Exactly solvable pieces for the mixed-spin (1/2, 3/2) Heisenberg model on the bilayer Union Jack lattice, J = (1, 1/2, 2/3, 1/2)

Spins 1/2 (A sites) and 3/2 (B sites) sit on the infinite bilayer Union Jack lattice. Its 2D cell has four sites (A1, A2, B1, B2), and A1(1,0) is A1 shifted by (1,0) cells. Each cell's 14 bonds form four symmetry classes:
class 1, J₁ = 1: A1–A1(1,0), A1–A1(0,1), A2–A2(1,0), A2–A2(0,1) (in a layer, making separate nets)
class 2, J₂ = 1/2: A1–B1, A1–B1(−1,0), A1–B1(0,−1), A1–B1(−1,−1), A2–B2, A2–B2(−1,0), A2–B2(0,−1), A2–B2(−1,−1) (in a layer, making separate nets)
class 3, J₃ = 2/3: A1–A2 (rungs, making dimers)
class 4, J₄ = 1/2: B1–B2 (rungs, making dimers)
H = Σ J Sᵢ·Sⱼ counts each bond once, with ħ = 1. Bound the ground-state energy per site, e.

Decimal bounds are rounded outwards (lower ones down, upper ones up). Gaps and percentages come from the printed numbers.

Let cₖ be the mean of ⟨S·S⟩ over class k. The classes have 1, 2, 1/4 and 1/4 bonds per site, so e = c₁ + c₂ + (1/6)c₃ + (1/8)c₄. An operator inequality on a small piece, averaged over its symmetry copies, constrains c₁, c₂, c₃ and c₄ in any state. Minimizing e under such constraints gives a lower bound. A piece's sites are numbered as listed, and a sum of spins shares its letter with its quantum number.

Single bonds allow −3/4 ≤ c₁, c₃ ≤ 1/4 for spins 1/2 and 1/2, −5/4 ≤ c₂ ≤ 3/4 for spins 1/2 and 3/2 and −15/4 ≤ c₄ ≤ 9/4 for spins 3/2 and 3/2, so e ≥ −83/32, with the optimum c = (−3/4, −5/4, −3/4, −15/4).

Stars.
(a) On the five-arm star {A1, A2, A1(1,0), A1(−1,0), A1(0,1), A1(0,−1)}, K = S₂+…+S₆ and T = S₁+K give S₁·K = (1/2)T(T+1) − (1/2)K(K+1) − 3/8, with minimum −7/4 at (K, T) = (5/2, 2) (next −5/4 at (3/2, 1), then −3/4 at (1/2, 0)). Its bonds 1–3, 1–4, 1–5, 1–6 (class 1) and 1–2 (class 3) give 4c₁ + c₃ ≥ −7/4, which the last optimum's −15/4 violates.
(b) On the five-arm star {B1, A1, A1(1,0), A1(0,1), A1(1,1), B2}, K = S₂+…+S₆ and T = S₁+K give S₁·K = (1/2)T(T+1) − (1/2)K(K+1) − 15/8, with minimum −27/4 at (K, T) = (7/2, 2) (next −21/4 at (5/2, 1), then −15/4 at (3/2, 0) and (7/2, 3)). Its bonds 1–2, 1–3, 1–4, 1–5 (class 2) and 1–6 (class 4) give 4c₂ + c₄ ≥ −27/4, which the last optimum's −35/4 violates.
(c) On the eight-arm star {A1, A1(1,0), A1(−1,0), A1(0,1), A1(0,−1), B1, B1(−1,0), B1(0,−1), B1(−1,−1)}, K = S₂+…+S₉ and T = S₁+K give S₁·K = (1/2)T(T+1) − (1/2)K(K+1) − 3/8, with minimum −9/2 at (K, T) = (8, 15/2) (next −4 at (7, 13/2), then −7/2 at (6, 11/2)). Its bonds 1–2, 1–3, 1–4, 1–5 (class 1) and 1–6, 1–7, 1–8, 1–9 (class 2) give 4c₁ + 4c₂ ≥ −9/2, which the last optimum's −8 violates.
(d) On the nine-arm star {A1, A2, A1(1,0), A1(−1,0), A1(0,1), A1(0,−1), B1, B1(−1,0), B1(0,−1), B1(−1,−1)}, K = S₂+…+S₁₀ and T = S₁+K give S₁·K = (1/2)T(T+1) − (1/2)K(K+1) − 3/8, with minimum −19/4 at (K, T) = (17/2, 8) (next −17/4 at (15/2, 7), then −15/4 at (13/2, 6)). Its bonds 1–3, 1–4, 1–5, 1–6 (class 1), 1–7, 1–8, 1–9, 1–10 (class 2) and 1–2 (class 3) give 4c₁ + 4c₂ + c₃ ≥ −19/4, which the last optimum's −35/4 violates.
By (a), (b), (c) and (d), e = (1/8)(4c₁ + c₃) + (1/8)(4c₂ + c₄) + (1/12)(4c₁ + 4c₂) + (1/24)(4c₁ + 4c₂ + c₃) ≥ −7/32 − 27/32 − 3/8 − 19/96 = −157/96, now at c = (−3/8, −3/4, −1/4, −15/4).

Simplices gain nothing, as c = (−3/8, −3/4, −1/4, −15/4) still satisfies the one inequality kept for these pieces: c₁ + 2c₂ ≥ −9/4, from equal weights on the triangle {A1, A1(0,1), B1}.

Complete multipartite pieces.
(e) On the square pyramid {B1, A1, A1(1,1), A1(1,0), A1(0,1)}, K = S₂+S₃, L = S₄+S₅ and T = S₁+K+L give S₁·K + S₁·L + K·L = (1/2)T(T+1) − (1/2)L(L+1) − (1/2)K(K+1) − 15/8, with minimum −7/2 at (K, L, T) = (1, 1, 1/2) (next −5/2 at (0, 1, 1/2)), up to swapping like groups of sites. Its bonds 2–4, 2–5, 3–4, 3–5 (class 1) and 1–2, 1–3, 1–4, 1–5 (class 2) give 4c₁ + 4c₂ ≥ −7/2, which the last optimum's −9/2 violates.
By c₃ ≥ −3/4, c₄ ≥ −15/4 and (e), e = (1/6)c₃ + (1/8)c₄ + (1/4)(4c₁ + 4c₂) ≥ −1/8 − 15/32 − 7/8 = −47/32, now at c = (−1/8, −3/4, −3/4, −15/4).

Pieces with weighted inner bonds.
(f) On the braced square {B1, B1(0,−1), A1, A1(1,0)}, K = S₁+S₂, L = S₃+S₄ and T = K+L give K·L + 4S₃·S₄ = (1/2)T(T+1) + (3/2)L(L+1) − (1/2)K(K+1) − 3, with minimum −3 at (K, L, T) = (0, 0, 0), (1, 0, 1), (2, 0, 2), (3, 0, 3) and (3, 1, 2) (next −2 at (2, 1, 1)). Its bonds 3–4 (class 1) and 1–3, 1–4, 2–3, 2–4 (class 2), counted with their weights, give 4c₁ + 4c₂ ≥ −3, which the last optimum's −7/2 violates.
(g) On the 5-site piece {A1, A2, B1, A1(1,0), A1(0,1)}, K = S₄+S₅, L = S₃+K, M = S₂+L and T = S₁+M give 5S₁·M + S₃·K = (5/2)T(T+1) − (5/2)M(M+1) + (1/2)L(L+1) − (1/2)K(K+1) − 15/4, with minimum −17/2 at (K, L, M, T) = (1, 3/2, 2, 3/2) and (1, 5/2, 3, 5/2) (next −15/2 at (0, 3/2, 2, 3/2) and (1, 1/2, 1, 1/2)). Its bonds 1–4, 1–5 (class 1), 1–3, 3–4, 3–5 (class 2) and 1–2 (class 3), counted with their weights, give 10c₁ + 7c₂ + 5c₃ ≥ −17/2, which the last optimum's −41/4 violates.
(h) On the 6-site piece {B1, B2, A1, A1(0,1), A1(1,0), A1(1,1)}, K = S₃+S₄, L = S₅+S₆, M = S₂+K+L and T = S₁+M give 2S₁·M + 3S₅·S₆ + 3S₃·S₄ = T(T+1) − M(M+1) + (3/2)L(L+1) + (3/2)K(K+1) − 33/4, with minimum −12 at (K, L, M, T) = (0, 0, 3/2, 0), (0, 1, 5/2, 1) and (1, 1, 7/2, 2) (next −10 at (0, 0, 3/2, 1)), up to swapping like groups of sites. Its bonds 3–4, 5–6 (class 1), 1–3, 1–4, 1–5, 1–6 (class 2) and 1–2 (class 4), counted with their weights, give 6c₁ + 8c₂ + 2c₄ ≥ −12, which the last optimum's −57/4 violates.
(i) On the 6-site piece {B1, B2, A1, A1(1,1), A1(1,0), A1(0,1)}, K = S₃+S₄, L = S₅+S₆, M = K+L, N = S₂+M and T = S₁+N give 2S₁·N + 3K·L = T(T+1) − N(N+1) + (3/2)M(M+1) − (3/2)L(L+1) − (3/2)K(K+1) − 15/4, with minimum −27/2 at (K, L, M, N, T) = (1, 1, 0, 3/2, 0) and (1, 1, 1, 5/2, 1) (next −23/2 at (1, 1, 0, 3/2, 1)). Its bonds 3–5, 3–6, 4–5, 4–6 (class 1), 1–3, 1–4, 1–5, 1–6 (class 2) and 1–2 (class 4), counted with their weights, give 12c₁ + 8c₂ + 2c₄ ≥ −27/2, which the last optimum's −15 violates.
By (f), (g), (h) and (i), e = (1/15)(4c₁ + 4c₂) + (1/30)(10c₁ + 7c₂ + 5c₃) + (7/120)(6c₁ + 8c₂ + 2c₄) + (1/240)(12c₁ + 8c₂ + 2c₄) ≥ −1/5 − 17/60 − 7/10 − 9/160 = −119/96, now at c = (−1/4, −1/2, −1/2, −13/4).

Trial states give upper bounds.
Put A2 and B1 down and A1 and B2 up in every cell. Then 0 of 4, 8 of 8, 1 of 1 and 1 of 1 bonds are antiparallel, so c = (1/4, −3/4, −1/4, −9/4) and e ≤ −79/96 < −0.8229.
On each antiparallel bond, with i up and j down, now apply exp(−2iθ SˣᵢSʸⱼ), and write s = sin θ, u = cos θ. These gates commute, and a partner of spin S shortens a site's mean spin by u^(2S). Summing 2S over a site's partners gives m = 13 (A1, A2) and 7 (B1, B2). With g = uᵐ⁻¹, a gated bond's ⟨S·S⟩ is multiplied by gᵢgⱼ + s(gᵢ + gⱼ), and any other's by u^(2S) for each partner that its ends don't share:
  c₁ = (1/4)u¹⁴
  c₂ = −(3/4)u¹⁸ − (3/4)su⁶ − (3/4)su¹²
  c₃ = −(1/4)u²⁴ − (1/2)su¹²
  c₄ = −(9/4)u¹² − (9/2)su⁶
At s = 0.14, c ≈ (0.21765, −0.81980, −0.25930, −2.59171) and e ≤ −0.9693.

Each row keeps the pieces above it, except in the last column. Gaps run from the exact fractions above to the −0.9693 of the gated state, relative to its magnitude.
pieces added | inequalities kept for these pieces (the strongest for each left side) | e ≥ | gap | e ≥ from these and single bonds
single bonds | 8 | −2.5938 | 168% | −2.5938
stars | 23 | −1.6355 | 69% | −1.6355
simplices | 1 | −1.6355 | 69% | −2.0938
complete multipartite pieces | 6 | −1.4688 | 52% | −1.4688
pieces with weighted inner bonds | 55 | −1.2396 | 28% | −1.2396
The last column also rests on:
  for simplices, e = (1/2)c₁ + (1/6)c₃ + (1/8)c₄ + (1/2)(c₁ + 2c₂) ≥ −3/8 − 1/8 − 15/32 − 9/8 = −67/32
Of the inequalities kept in all rows together, 75 aren't printed above, as no bound in the table needs them.

So −1.2396 ≤ e ≤ −0.9693. The gated state leaves slack 0.5914 in (f), 3.6414 in (g), 1.5641 in (h) and 4.3700 in (i). Multiplied by 1/15, 1/30, 7/120 and 1/240, that is 14.6%, 44.9%, 33.8% and 6.7% of the gap of 0.2703. With e ≤ −0.9693, single bonds and the lettered inequalities force c₁ ≥ −0.500; −1.000 ≤ c₂ ≤ −0.054; c₄ ≤ −0.754.

Varying J₂ alone also uses:
  4c₂ ≥ −7/2, from equal weights on the four-arm star {A1, B1, B1(−1,0), B1(0,−1), B1(−1,−1)}
  4c₁ ≥ −3/2, from equal weights on the four-arm star {A1, A1(1,0), A1(−1,0), A1(0,1), A1(0,−1)}
  4c₂ + c₃ ≥ −15/4, from equal weights on the five-arm star {A1, A2, B1, B1(−1,0), B1(0,−1), B1(−1,−1)}
  6c₁ + 5c₂ + 3c₃ ≥ −11/2, from weights 3 (1–2, 1–3, 1–4, 1–5) and 1 (3–4, 3–5) on the 5-site piece {A1, A2, B1, A1(1,0), A1(0,1)}
  7c₁ + 16c₂ + 7c₃ ≥ −16, from weights 7 (1–2, 1–3, 1–4, 1–5) and 1 (3–4, 3–5) on the 5-site piece {A1, A2, A1(1,0), B1, B1(0,−1)}
  16c₁ + 20c₂ ≥ −15, from weights 4 (1–2, 1–3, 1–4, 1–5, 1–6, 1–7, 1–8, 1–9) and 1 (2–3, 4–5, 6–7, 8–9) on the four-triangle windmill {A1, A1(1,0), B1, A1(−1,0), B1(−1,−1), A1(0,1), B1(−1,0), A1(0,−1), B1(0,−1)}
The bound is then a broken line:
J₂ | optimal c | e ≥
0 to 1/9 | (−3/8, −3/16, −1/4, −15/4) | −85/96 − (3/8)J₂
1/9 to 61/180 | (−11/41, −57/164, −111/164, −15/4) | −1115/1312 − (57/82)J₂
61/180 to 11/30 | (−1/4, −3/8, −27/40, −15/4) | −133/160 − (3/4)J₂
11/30 to 77/144 | (−1/4, −1/2, −1/2, −13/4) | −71/96 − J₂
77/144 to 75/112 | (−1/136, −101/136, −79/136, −409/136) | −1567/3264 − (101/68)J₂
75/112 to 977/1344 | (0, −3/4, −4/7, −3) | −79/168 − (3/2)J₂
977/1344 to 187/192 | (25/332, −269/332, −169/332, −991/332) | −3049/7968 − (269/166)J₂
187/192 to 2 | (5/32, −7/8, −1/4, −95/32) | −197/768 − (7/4)J₂